Critical couplings of the finite-range well −r ln r, from Birman–Schwinger traces

In the continuum in three dimensions, H = −∇² − g v(r) (ħ = 1, mass ½), with v(r) = −r ln r for r < 1 and v = 0 beyond. Bound states with ℓ = 3 appear at couplings g₁ < g₂ < …. Bound the first two from the sums Tₙ = Σⱼ gⱼ⁻ⁿ, then repeat for ℓ = 4 and for ℓ = 5.

Bounds are rounded outwards (lower ones down, upper ones up). Percentages come from the printed numbers.

At zero energy the radial function is r³f, with f″ + 8f′/r = −g v f and f(0) = 1. It joins 1/r⁴ at r = 1 when the Jost function D(g) = f(1) + f′(1)/7 vanishes. In f = Σ(−g)ⁿfₙ, with f₀ = 1, the step from v fₙ to fₙ₊₁ turns r^p into r^(p+2)/((p + 2)(p + 9)). Logarithms follow by differentiating in p. With D = Σ(−g)ⁿdₙ, so that dₙ₊₁ = ∫₀¹ r v fₙ dr/7:

v f₀ = −r ln(r)
f₁ = 13r³/900 − r³ ln(r)/30
d₁ = 1/63 ≈ 0.01587302
v f₁ = −13r⁴ ln(r)/900 + r⁴ ln²(r)/30
f₂ = 6041r⁶/71182800 − 359r⁶ ln(r)/912600 + r⁶ ln²(r)/2340
d₂ = 13/226800 + 1/22680 = 23/226800 ≈ 0.0001014109
d₃ = 1613/4484516400, d₄ ≈ 8.173587×10⁻¹⁰, d₅ ≈ 1.294684×10⁻¹², d₆ ≈ 1.512402×10⁻¹⁵

Decimals are shown rounded, and later steps use unrounded values. D is the determinant Π(1 − g/gⱼ) of a positive kernel, so T₁ = d₁, T₂ = d₁T₁ − 2d₂, and so on by Newton's identities:

T₂ = 1/3969 − 23/113400 = 13/264600 ≈ 0.00004913076
T₃ = 13/16669800 − 23/14288400 + 1613/1494838800 = 1369/5493532590 ≈ 2.492021×10⁻⁷
T₄ ≈ 3.955589×10⁻⁹ − 4.982397×10⁻⁹ + 5.709239×10⁻⁹ − 3.269435×10⁻⁹ ≈ 1.412996×10⁻⁹
T₅ ≈ 8.327619×10⁻¹², T₆ ≈ 4.984334×10⁻¹⁴

Positivity means Tₙ^(−1/n) < g₁ < Tₙ₋₁/Tₙ. By Bonferroni's inequalities, the first zero of D cut off at order n is a lower bound for odd n and an upper one for even n. A validated node count gives 165.106 < g₁ < 165.107, and brackets give each printed bound's relative error, from the middle of that interval.

n | Tₙ^(−1/n) | Tₙ₋₁/Tₙ | zero at order n
1 | 63 (62%) | none | 63 (62%)
2 | 142 (14%) | 324 (96%) | none
3 | 158.9 (3.8%) | 198 (20%) | 110 (33%)
4 | 163.1 (1.2%) | 177 (7.2%) | none
5 | 164.39 (0.43%) | 169.7 (2.8%) | 151 (8.5%)
6 | 164.84 (0.16%) | 167.1 (1.2%) | 171.0 (3.6%)

Four traces also define a 2×2 Ritz problem, (T₁ − gT₂)(T₃ − gT₄) = (T₂ − gT₃)², or g² − 1391.417g + 210625.7 = 0. Its roots G₁ ≈ 172.847 and G₂ ≈ 1218.57 give g₁ ≤ 172.9, 1.5 times closer than T₃/T₄, and g₂ ≤ 1219. Taking G₂⁻⁴ ≈ 4.54×10⁻¹³ out of T₄ raises that trace's bound from 163.104 to g₁ ≥ 163.117, which removes 0.65% of its error. Taking G₁⁻³ ≈ 1.9365×10⁻⁷ out of T₃ gives g₂ ≥ 262, which is 27% below the node count's g₂ ≈ 359.59.

For ℓ = 4, the divisor is (p + 2)(p + 11) and D = f(1) + f′(1)/9:
v f₀ = −r ln(r)
f₁ = 5r³/432 − r³ ln(r)/36
d₁ = 1/81 ≈ 0.01234568
v f₁ = −5r⁴ ln(r)/432 + r⁴ ln²(r)/36
f₂ = 331r⁶/5832000 − 53r⁶ ln(r)/194400 + r⁶ ln²(r)/3240
d₂ = 5/139968 + 1/34992 = 1/15552 ≈ 0.00006430041
d₃ = 2453/12754584000, d₄ ≈ 3.779581×10⁻¹⁰
T₂ = 1/6561 − 1/7776 = 5/209952 ≈ 0.00002381497
T₃ = 5/17006112 − 1/1259712 + 2453/4251528000 = 41/531441000 ≈ 7.714873×10⁻⁸
T₄ ≈ 9.524535×10⁻¹⁰ − 1.5313122×10⁻⁹ + 2.3743582×10⁻⁹ − 1.5118324×10⁻⁹ ≈ 2.836671×10⁻¹⁰
Then g² − 2071.650g + 479471.4 = 0, so 243.6 ≤ g₁ ≤ 266 and, from T₃, 348 ≤ g₂ ≤ 1807.

For ℓ = 5, the divisor is (p + 2)(p + 13) and D = f(1) + f′(1)/11:
v f₀ = −r ln(r)
f₁ = 17r³/1764 − r³ ln(r)/42
d₁ = 1/99 ≈ 0.01010101
d₂ = 31/698544, d₃ = 3541/30887520048, d₄ ≈ 1.982311×10⁻¹⁰
T₂ = 1/9801 − 31/349272 = 17/1280664 ≈ 0.00001327436
T₃ = 17/126785736 − 31/69155856 + 3541/10295840016 ≈ 2.974696×10⁻⁸
T₄ ≈ 3.00474374×10⁻¹⁰ − 5.89089995×10⁻¹⁰ + 1.157997687×10⁻⁹ − 7.92924347×10⁻¹⁰ ≈ 7.645772×10⁻¹¹
Then g² − 2902.272g + 955553.1 = 0, so 338 ≤ g₁ ≤ 379 and, from T₃, 445 ≤ g₂ ≤ 2524.

In these two cases node counts give g₁ ≈ 248.71 and 348.41, and g₂ ≈ 478.87 and 614.11, so g₂/g₁ goes from 2.18 to 1.93 and 1.76. Bargmann's 1/T₁ now falls short of g₁ by 67% and 72%, and T₂^(−1/2) by 18% and 21%. These intervals don't order the second ℓ = 3 level and the first ℓ = 5 level, which the node count puts at g ≈ 359.59 and 348.41.